First hole band in a continuum model of twisted bilayer MoS₂ at 2.5°, with a 40 meV bias

Take a moiré period of 7.2 nm and a mass of 0.55 mₑ, rounded so that a wave p = (h, j), in reciprocal vectors 60° apart, costs 70|p|² = 70(h² + hj + j²) meV. Summing over g = (1, 0), (−1, 1), (0, −1), and with illustrative couplings, one valley's holes see −16 Σ cos(g·r + 50°) + 20 in layer 1 and −16 Σ cos(g·r − 50°) − 20 in layer 2. Tunnelling out of layer 2 multiplies by −13 Σ exp(iq·r), over q = (−1/3, −1/3), (2/3, −1/3), (−1/3, 2/3). Bloch vector k has p = k + G + K in layer 1 and k + G − K in layer 2, with K = (1/3, 1/3). G is any reciprocal vector. With bands E₁(k) ≤ E₂(k) ≤ …, bound the first one's width W and the gap Δ = min E₂ − max E₁, and test whether the band is topological.

Bounds not marked as approximate are rounded outwards (lower ones down, upper ones up), scaled squared distances up and margins down. Percentages and bounds on W and Δ come from the printed numbers.

The potential is at least −50.9 and the tunnelling at most 39 in norm, so H ≥ 70|p|² − 89.9. Using that on the waves beyond a cutoff, in the Schur complement, gives a lower matrix to set against Ritz's. At Γ and ±K, combine each wave with its turns by 120°, which takes (1, 0) to (−1, 1), and by 240°, weighted by 1, ωᵐ and ω²ᵐ, with ω = exp(2πi/3). H conserves this rotation index m, and the waves with |p|² ≤ 1/3 give these small matrices:

k | m | layer: diagonal entry | size of coupling | lowest level ≤ | with more waves
Γ | 0 | 1: 70/3 + 20 − 16 cos 50° ≈ 33.05; 2: 70/3 − 20 − 16 cos 50° ≈ −6.95 | 26 | −19.75 | [−25.13, −25.12]
Γ | 1 | 1: 70/3 + 20 − 16 cos 170° ≈ 59.09; 2: 70/3 − 20 − 16 cos 170° ≈ 19.09 | 13 | 15.24 | [5.88, 5.89]
Γ | 2 | 1: 70/3 + 20 − 16 cos 290° ≈ 37.86; 2: 70/3 − 20 − 16 cos 290° ≈ −2.14 | 13 | −5.99 | [−8.07, −8.06]
K | 0 | 1: 70/3 + 20 − 16 cos 50° ≈ 33.05; 2: −20 | 13√3 | −28.26 | [−34.88, −34.87]
K | 1 | 1: 70/3 + 20 − 16 cos 290° ≈ 37.861 | – | 37.87 | [22.01, 22.02]
K | 2 | 1: 70/3 + 20 − 16 cos 170° ≈ 59.0903 | – | 59.10 | [24.71, 24.72]
−K | 0 | 1: 20; 2: 70/3 − 20 − 16 cos 50° ≈ −6.95 | 13√3 | −19.71 | [−27.12, −27.11]
−K | 1 | 2: 70/3 − 20 − 16 cos 290° ≈ −2.139 | – | −2.13 | [−6.82, −6.81]
−K | 2 | 2: 70/3 − 20 − 16 cos 170° ≈ 19.0903 | – | 19.10 | [8.05, 8.06]

In the whole zone |k| ≤ 1/√3, and one lower matrix serves for all levels below 21 if the omitted waves lie higher:

waves | omitted waves at least | upper − lower for E₁ and E₂ at the corners
24 | 70(√(13/3) − 1/√3)² − 89.9 ≈ 69 | up to about 3.3
42 | 70(√(19/3) − 1/√3)² − 89.9 ≈ 173 | up to about 0.14
72 | 70(√(31/3) − 1/√3)² − 89.9 ≈ 397 | up to about 0.00025

The rotations and a mirror with complex conjugation leave 1/6 of the zone, a triangle with corners Γ = (0, 0), K′ = (2/3, −1/3) and K = (1/3, 1/3) (K′ is equivalent to −K). Cut it into cells, and let μ ≤ E₁ be the lower matrix's least eigenvalue. For any point c, μ − 70|k − c|² is concave in k, so its least value at the corners bounds the whole cell. With rounded entries, four triangles give E₁ ≥ −36.36:

corners | μ there | c | 70 × squared distance to c | least difference
Γ, (1/3, −1/6), (1/6, 1/6) | −25.13, −27.48, −30.90 | (0.2, 0.1) | 4.90, 3.74, 0.24 | −31.22
(1/6, 1/6), (1/3, −1/6), K | −30.90, −27.48, −34.88 | (0.33, 0.19) | 2.18, 8.83, 1.48 | −36.36
(1/3, −1/6), (1/2, 0), K | −27.48, −31.23, −34.88 | (0.33, 0.19) | 8.83, 2.29, 1.48 | −36.36
(1/3, −1/6), K′, (1/2, 0) | −27.48, −27.12, −31.23 | (0.49, −0.05) | 3.96, 4.31, 0.22 | −31.45

From above, freeze each cell's lowest state at its centre. Its energy is convex in k, so the corners prove E₁ ≤ −21.97:

corners | frozen state's energy there
Γ, (1/3, −1/6), (1/6, 1/6) | −21.97, −25.27, −28.14
(1/6, 1/6), (1/3, −1/6), K | −30.61, −21.99, −33.02
(1/3, −1/6), (1/2, 0), K | −22.27, −30.97, −32.75
(1/3, −1/6), K′, (1/2, 0) | −25.73, −24.38, −28.47

E₂ is bounded from below like E₁, after adding to the lower matrix a large multiple of the projector on the centre's lowest state, which has rank one. Conversely, E₁ ≤ −34.8793 at K, E₁ ≥ −25.1269 at Γ and E₂ ≤ −8.0647 at Γ, so Δ ≤ 17.0622 and W ≥ 9.7524. The slack is the distance to that, as a share of it. Now bisect the worst cell repeatedly, each half keeping its parent's bound if that is better. Here the corner values and distances aren't rounded.

triangles, at most | min E₁ ≥ | max E₁ ≤ | min E₂ ≥ | W ≤ | slack | time
4 | −36.34 | −21.97 | −11.86 | 14.37 | 47% | 0.2 s
16 | −34.89 | −24.95 | −8.77 | 9.94 | 1.9% | 0.7 s
64 | −34.8851 | −25.1268 | −8.0648 | 9.7583 | 0.060% | 2.1 s

So 9.7524 ≤ W ≤ 9.7583 and 17.0620 ≤ Δ ≤ 17.0622 meV. The band is isolated, with Δ/W ≥ 1.7, and has m = 0, 0 and 0 at Γ, K and −K. Up to sign, their sum is the Chern number modulo 3, so that is a multiple of 3, perhaps zero.

As the tunnelling varies from its 13 meV, these are the lowest state's m and the least margin by which it lies below the next:

tunnelling | Γ | K | −K
2 | 0, by 6.1 | 0, by 54 | 0, by 6.3
5 | 0, by 8.0 | 0, by 52 | 0, by 9.0
12 | 0, by 15 | 0, by 53 | 0, by 18
30 | 0, by 36 | 0, by 60 | 0, by 42